A Delsarte–Yudin test of the harmonic frame {0, 1, 4, 6, 8} modulo 14 as a ground state of 1/r² on ℂP⁴

N = 14 pure states of a system with 5 levels act as classical particles. Unit vectors x and y have the distance r = √(1 − |⟨x,y⟩|²). The energy E sums 1/r² over all 91 pairs, and E₀ is its minimum. The candidate is the states with amplitudes ω^(ja)/√5, where ω = exp(2πi/14), a runs over 0, 1, 4, 6, 8, and j = 0, …, 13.

Bounds are rounded outwards (lower ones down, upper ones up). Unlike other decimals, differences from a bound (also as percentages) use its printed value.

Among the a, the differences 1, 2, …, 7 modulo 14 occur 1, 2, 1, 2, 1, 2, 2 times. So |Σ ω^(ja)|² = 2, 4, 2, 4, 2, 4, 9 for j = 1, …, 7, and dividing by 25 gives the squared overlaps.

With t = |⟨x,y⟩|², a pair has f(t) = 1/(1 − t). The zonal polynomials of ℂP⁴ are P₁ = (5t − 1)/4, P₂ = (21t² − 12t + 1)/10, P₃ = (84t³ − 84t² + 21t − 1)/20, P₄ = (330t⁴ − 480t³ + 216t² − 32t + 1)/35, P₅ = (1287t⁵ − 2475t⁴ + 1650t³ − 450t² + 45t − 1)/56, … Decimals are calculated from unrounded values, and then rounded.
t | partners n | f | P₁ | P₂ | P₃ | P₄ | P₅
2/25 | 6 | 25/23 | −3/20 | 109/6250 | 2897/312500 | −0.011710 | 0.0083507
4/25 | 6 | 25/21 | −1/20 | −239/6250 | 8651/312500 | −3797/390625 | −0.00086900
9/25 | 1 | 25/16 | 1/5 | −187/3125 | −1591/78125 | 48551/2734375 | 0.0013197
So E/N = ½ Σ n f = 39225/5152. The candidate's structure factors S_k = 1 + Σ n P_k are S₁ = 0, S₂ = 2548/3125, S₃ = 93856/78125, S₄ = 347334/390625, S₅ = 1.0462, so it's a 1-design. Any configuration's S_k are sums of squares, and for h = Σ c_k P_k,
2E/N = 14c₀ − h(1) + Σ n (f − h) + Σ_(k≥1) c_k S_k.
A bound needs h ≤ f and c₁, c₂, … ≥ 0.

Interpolating f at its own 2/25, 2/25, 4/25, 4/25, 9/25, 9/25 gives Newton coefficients 25/23, 625/529, 15625/11109, 390625/233289, 2.61629, 4.08795, and h = 1.32599 + 1.8745 P₁ + 2.01401 P₂ + 1.54042 P₃ + 0.747076 P₄ + 0.177875 P₅. It proves E₀/N ≥ 5.441, and misses the candidate by (c₂S₂ + c₃S₃ + c₄S₄ + c₅S₅)/2 ≈ 2.17.

With S₁ = 0 the 13 partners have the mean t = 9/65, so Jensen's inequality suggests a tangent there. At t = 9/65, f = 65/56 and f′ = 4225/3136, so the tangent is h = 975/784 + (845/784) P₁. The slack f − h = (4225/3136)(t − 9/65)²/(1 − t) is nonnegative on [0, 1). Hence E₀/N ≥ (14c₀ − h(1))/2 = (14 × 975/784 − 65/28)/2, and
7.5446 ≤ E₀/N ≤ 7.6136.

These bounds differ by 0.0690, which is 6.6% of the 1.05 saved over random positions. Of the slack, 21.8% comes from t = 2/25, 3.2% from t = 4/25 and 75.0% from t = 9/25. The candidate is not a ground state: numerical descent reaches a verified E/N ≤ 7.5459, which is below the candidate's E/N by 0.0676, or 98% of the gap. So 7.5446 ≤ E₀/N ≤ 7.5459.